Ground-state bootstrap of a soft mode with two components

On the whole of ℝ², with ħ = 1, H = ½(p_x² + p_y²) + V and
  V = (x² + y²) − 0.25(x² + y²)² + 2x²y² + 0.25(x² + y²)³ + 0.5x + 2x².
Bound the ground energy E₀ on both sides.

Bounds, including derived ones, are rounded outwards (lower ones down, upper ones up). Widths and growth factors come from the printed numbers, and keep two significant digits.

Expanded, V = 0.25x⁶ + 0.75x⁴y² + 0.75x²y⁴ + 0.25y⁶ − 0.25x⁴ + 1.5x²y² − 0.25y⁴ + 3x² + y² + 0.5x. The ground state is invariant under y → −y. The partial derivatives of V are
  V_x = 1.5x⁵ + 3x³y² + 1.5xy⁴ − x³ + 3xy² + 6x + 0.5
  V_y = 1.5x⁴y + 3x²y³ + 1.5y⁵ + 3x²y − y³ + 2y
Stationarity, ⟨[H, O]⟩ = 0, gives
  O = xp_x: ⟨p_x²⟩ = 1.5⟨x⁶⟩ + 3⟨x⁴y²⟩ + 1.5⟨x²y⁴⟩ − ⟨x⁴⟩ + 3⟨x²y²⟩ + 6⟨x²⟩ + 0.5⟨x⟩
  O = yp_y: ⟨p_y²⟩ = 1.5⟨x⁴y²⟩ + 3⟨x²y⁴⟩ + 1.5⟨y⁶⟩ + 3⟨x²y²⟩ − ⟨y⁴⟩ + 2⟨y²⟩
  O = p_x: 1.5⟨x⁵⟩ + 3⟨x³y²⟩ + 1.5⟨xy⁴⟩ − ⟨x³⟩ + 3⟨xy²⟩ + 6⟨x⟩ + 0.5 = 0
So E₀ = ⟨ε⟩, with ε = x⁶ + 3x⁴y² + 3x²y⁴ + y⁶ − 0.75x⁴ + 4.5x²y² − 0.75y⁴ + 6x² + 2y² + 0.75x.

Every state has ⟨O†O⟩ ≥ 0, and the ground state also has ⟨O†[H, O]⟩ ≥ 0, as O cannot lower its energy. For O = ∂_x + W, with a polynomial W, these are ⟨P⟩ ≥ 0 and ⟨N⟩ ≥ 0, where
  P = xV_x + W² − W_x, N = ½V_xx − 2WV_x + 0.5|∇W|², and likewise in the other variables.

From below:
  O = ∂_x + 0.19 + 2.6x − 0.02y² + 0.04x³ + 0.44xy²: P₁ = 1.5016x⁶ + 3.0352x⁴y² + 1.6936x²y⁴ − 0.0016x³y² − 0.0176xy⁴ − 0.792x⁴ + 5.288x²y² + 0.0004y⁴ + 0.0152x³ + 0.0632xy² + 12.64x² − 0.4476y² + 1.488x − 2.5639
  O = ∂_y + 1.6y − 0.02xy + 0.68x²y + 0.15y³: P₂ = 1.9624x⁴y² + 3.204x²y⁴ + 1.5225y⁶ − 0.0272x³y² − 0.006xy⁴ + 5.1764x²y² − 0.52y⁴ − 0.064xy² − 0.68x² + 4.11y² + 0.02x − 1.6
  ε − 0.49P₁ − 0.48P₂ = 0.264216x⁶ + 0.5708x⁴y² + 0.632216x²y⁴ + 0.2692y⁶ + 0.01384x³y² + 0.011504xy⁴ − 0.36192x⁴ − 0.575792x²y² − 0.500596y⁴ − 0.007448x³ − 0.000248xy² + 0.1328x² + 0.246524y² + 0.01128x + 2.024311
This equals 2.023 + Σ vᵀGv, where the positive pivots of G's Gaussian elimination show that it is a sum of squares:
  v = (x³, x², x, 1), G = [0.264216, 0, −0.184, −0.00782; 0, 0.00608, 0.004096, 0.000004; −0.184, 0.004096, 0.132792, 0.00564; −0.00782, 0.000004, 0.00564, 0.001311], pivots ≈ 0.26, 0.0061, 0.0019, 0.0011
  v = (y³, x²y, xy, y), G = [0.2692, 0.316108, 0.005752, −0.250298; 0.316108, 0.5708, 0.00692, −0.322; 0.005752, 0.00692, 0.068208, −0.000124; −0.250298, −0.322, −0.000124, 0.246524], pivots ≈ 0.27, 0.20, 0.068, 0.0094
Hence E₀ ≥ 2.023.

Give weight 1 to x and y and weight 3 to each momentum. Both conditions, for all O up to a total weight, and stationarity, for products of two such O, form a semidefinite program in the moments. Its least and greatest ⟨H⟩ bound E₀, and its duals are checked exactly. The width between the bounds is relative to the zero-point energy, E₀ − min V ≈ 2.09.

constraints | free moments | lower | upper | width | seconds
⟨V⟩ with position moments only | 15 | −0.0209 | none | — | 0.01
weight 3, without ⟨O†[H, O]⟩ ≥ 0 | 14 | 2.037 | none | — | 0.02
weight 3 (12 operators) | 19 | 2.037 | 2.29 | 0.12 | 0.05
weight 4 (21 operators) | 34 | 2.0653 | 2.086 | 0.0099 | 0.09
weight 5 (33 operators) | 52 | 2.07326 | 2.07410 | 4.0×10⁻⁴ | 0.2
weight 6 (51 operators) | 70 | 2.0733855 | 2.073416 | 1.5×10⁻⁵ | 0.8
weight 7 (75 operators) | 97 | 2.07339500 | 2.07339507 | 3.3×10⁻⁸ | 2

Trial states give E₀ ≤ 2.0812 (Hartree product) and E₀ ≤ 2.07339502 (44 oscillator states a variable). The bootstrap's upper bound passes the first at weight 5.

With constraints left out at weight 5, each bound's distance from the opposite end of the best interval, [2.07339500, 2.07339502], grows by the factor in brackets:

restriction | lower | upper
momenta appear in no product | 2.0706 (×21) | 2.24 (×240)
no O above weight 3 mixes variables | 2.0675 (×44) | 2.131 (×82)
⟨O†[H, O]⟩ ≥ 0 only to weight 4, stationarity kept | 2.07323 (×1.2) | 2.0794 (×8.5)
⟨O†O⟩ only to weight 4 | 2.0656 (×58) | 2.085 (×16)
no O of weight 5 acts on x | 2.0704 (×22) | 2.0786 (×7.4)

The same constraints bound other means. The further columns are uncertified.

mean of | certified at weight 5 | a loose optimum at weight 3, without ⟨O†[H, O]⟩ ≥ 0 | Hartree product state
x | [−0.06709, −0.06684] | −0.069 | −0.065
x² | [0.18707, 0.18724] | 0.19 | 0.18
y² | [0.26630, 0.26693] | 0.28 | 0.26
x²y² | [0.04528, 0.04548] | 0.050 | 0.049
x⁴ | [0.10291, 0.10320] | 0.11 | 0.100
p_x² | [1.37671, 1.37728] | 1.35 | 1.39

The covariance of x² and y² is in [−0.00470, −0.00433], so they are anticorrelated. O = y + 0.02xy − 0.08x²y − 0.05y³ has zero mean, ⟨O[H, O]⟩ ≤ 0.4477 and ⟨O²⟩ ≥ 0.2394, so E₁ − E₀ ≤ 1.871 (diagonalization gives 1.869). The harmonic approximation min V + ½Σω, with min V ≈ −0.021 and ω ≈ 1.42, 2.45, gives 1.914, which is provably too low.